Barta and Temple with polynomials for a linear-plus-quadratic potential in a ball

(a) A particle in the unit ball, with ψ = 0 on the boundary, has H = −∇² + V with V = 4r² − 4r (ħ²/2m = 1). E₀ is its lowest energy. Enclose E₀.
(b) As in (a), with V = 30r² − 4r.

Bounds are rounded outwards (lower ones down, upper ones up), the second level without V is rounded down, and energy variances are rounded up. Gaps and percentages come from the rounded numbers as printed.

(a) The ground state has no node, so work among radial states. Here ∇²ψ = ψ″ + 2ψ′/r, with weight r².

If ψ > 0 inside, Barta's inequality gives E₀ ≥ inf U, where U = Hψ/ψ.

For ψ = (1 − r)(1 + r/2) = 1 − r/2 − r²/2, Hψ = 1/r + 3 − 4r + 6r² − 2r⁴, and
  r(1 − r)(2 + r)(U − 13/2) = 2 − 7r − 3r²/2 + 37r³/2 − 4r⁵ = r(r − 1/2)²[(1 − r)(8 + 4r) + 15/2] + 15(r − 29/80)² + 37/1280 ≥ 0
so E₀ ≥ 13/2 = 6.5.

For ψ = (1 − r)(1 + r − r²) = 1 − 2r² + r³, Hψ = 12 − 16r + 4r² + 8r³ − 12r⁴ + 4r⁵, and
  (1 + r − r²)(U − 43/5) = 17/5 − 63r/5 + 43r²/5 + 8r³ − 4r⁴ = (r − 1/2)²[4r(1 − r) + 68/5] ≥ 0
so E₀ ≥ 43/5 = 8.6.

Without V the second level of this sector is 4π² > 39. As
  V + 1 = 1 − 4r + 4r² = 4(r − 1/2)² ≥ 0
H's second level is E₁ ≥ 39 − 1 = 38 = ρ. If E₁ ≥ ρ, then (H − E₀)(H − ρ) ≥ 0, so a state of mean energy η < ρ and variance σ² gives Temple's bounds η − σ²/(ρ − η) ≤ E₀ ≤ η.

For ψ = 1 − 2r² + r³, (H − 9)ψ = 3 − 16r + 22r² − r³ − 12r⁴ + 4r⁵. Averaging over the normalized measure, ⟨rⁿ⟩ = 3/(n + 3). Then
  ‖ψ‖² = ⟨1 − 4r² + 2r³ + 4r⁴ − 4r⁵ + r⁶⟩ = 1 − 12/5 + 1 + 12/7 − 3/2 + 1/3 = 31/210
  (ψ, (H − 9)ψ) = ⟨3 − 16r + 16r² + 34r³ − 72r⁴ + 28r⁵ + 23r⁶ − 20r⁷ + 4r⁸⟩ = 3 − 12 + 48/5 + 17 − 216/7 + 21/2 + 23/3 − 6 + 12/11 = 1/2310
  ‖(H − 9)ψ‖² = ⟨9 − 96r + 388r² − 710r³ + 444r⁴ + 364r⁵ − 655r⁶ + 200r⁷ + 136r⁸ − 96r⁹ + 16r¹⁰⟩ = 9 − 72 + 1164/5 − 355 + 1332/7 + 273/2 − 655/3 + 60 + 408/11 − 24 + 48/13 = 1069/30030
so η = 9 + (1/2310)/(31/210) = 3070/341 and σ² = (1069/30030)/(31/210) − (1/341)² < 0.242. Thus E₀ ≥ 3070/341 − 0.242/(38 − 3070/341) > 8.9945.

So 8.9945 ≤ E₀ ≤ 9.0030, a gap of 0.086% of the kinetic energy (9.87). Numerically (uncertified) E₀ ≈ 9.00000. On the same scale the lower bounds 6.5000, 8.6000 and 8.9945 miss it by 25%, 4.1% and 0.056%, and the upper by 0.030%.

(b) For ψ = (1 − r)(1 − r/2) = 1 − 3r/2 + r²/2, Hψ = 3/r − 3 − 4r + 36r² − 47r³ + 15r⁴, and
  r(2 − r)(U − 188/15) = 6 − 376r/15 + 68r²/15 + 64r³ − 30r⁴ = (r − 2/5)²[r(40 − 30r) + 52/3] + 24(r − 11/30)² ≥ 0
so E₀ ≥ 188/15 > 12.53.

As
  V + 1/6 = 1/6 − 4r + 30r² = 24(r − 1/12)² + 6r² ≥ 0
H's second level is E₁ ≥ 39 − 1/6 > 38 = ρ.

For ψ = 1 − r − r²/2 + r³/2, (H − 16)ψ = 2/r − 13 + 6r + 42r² − 36r³ − 17r⁴ + 15r⁵. Averaging over the normalized measure, ⟨rⁿ⟩ = 3/(n + 3). Then
  ‖ψ‖² = ⟨1 − 2r + 2r³ − 3r⁴/4 − r⁵/2 + r⁶/4⟩ = 1 − 3/2 + 1 − 9/28 − 3/16 + 1/12 = 25/336
  (ψ, (H − 16)ψ) = ⟨2/r − 15 + 18r + 87r²/2 − 175r³/2 + r⁴ + 71r⁵ − 49r⁶/2 − 16r⁷ + 15r⁸/2⟩ = 3 − 15 + 27/2 + 261/10 − 175/4 + 3/7 + 213/8 − 49/6 − 24/5 + 45/22 = −163/9240
  ‖(H − 16)ψ‖² = ⟨4/r² − 52/r + 193 + 12r − 1200r² + 1372r³ + 1834r⁴ − 3618r⁵ + 48r⁶ + 2484r⁷ − 791r⁸ − 510r⁹ + 225r¹⁰⟩ = 12 − 78 + 193 + 9 − 720 + 686 + 786 − 5427/4 + 16 + 3726/5 − 2373/11 − 255/2 + 675/13 = 3277/2860
so η = 16 + (−163/9240)/(25/336) = 21674/1375 and σ² = (3277/2860)/(25/336) − (326/1375)² < 15.4. Thus E₀ ≥ 21674/1375 − 15.4/(38 − 21674/1375) > 15.07.

So 15.07 ≤ E₀ ≤ 15.77, a gap of 6.7% of the kinetic energy (10.5). Numerically (uncertified) E₀ ≈ 15.650. On the same scale the lower bounds 12.53 and 15.07 miss it by 30% and 5.5%, and the upper by 1.1%.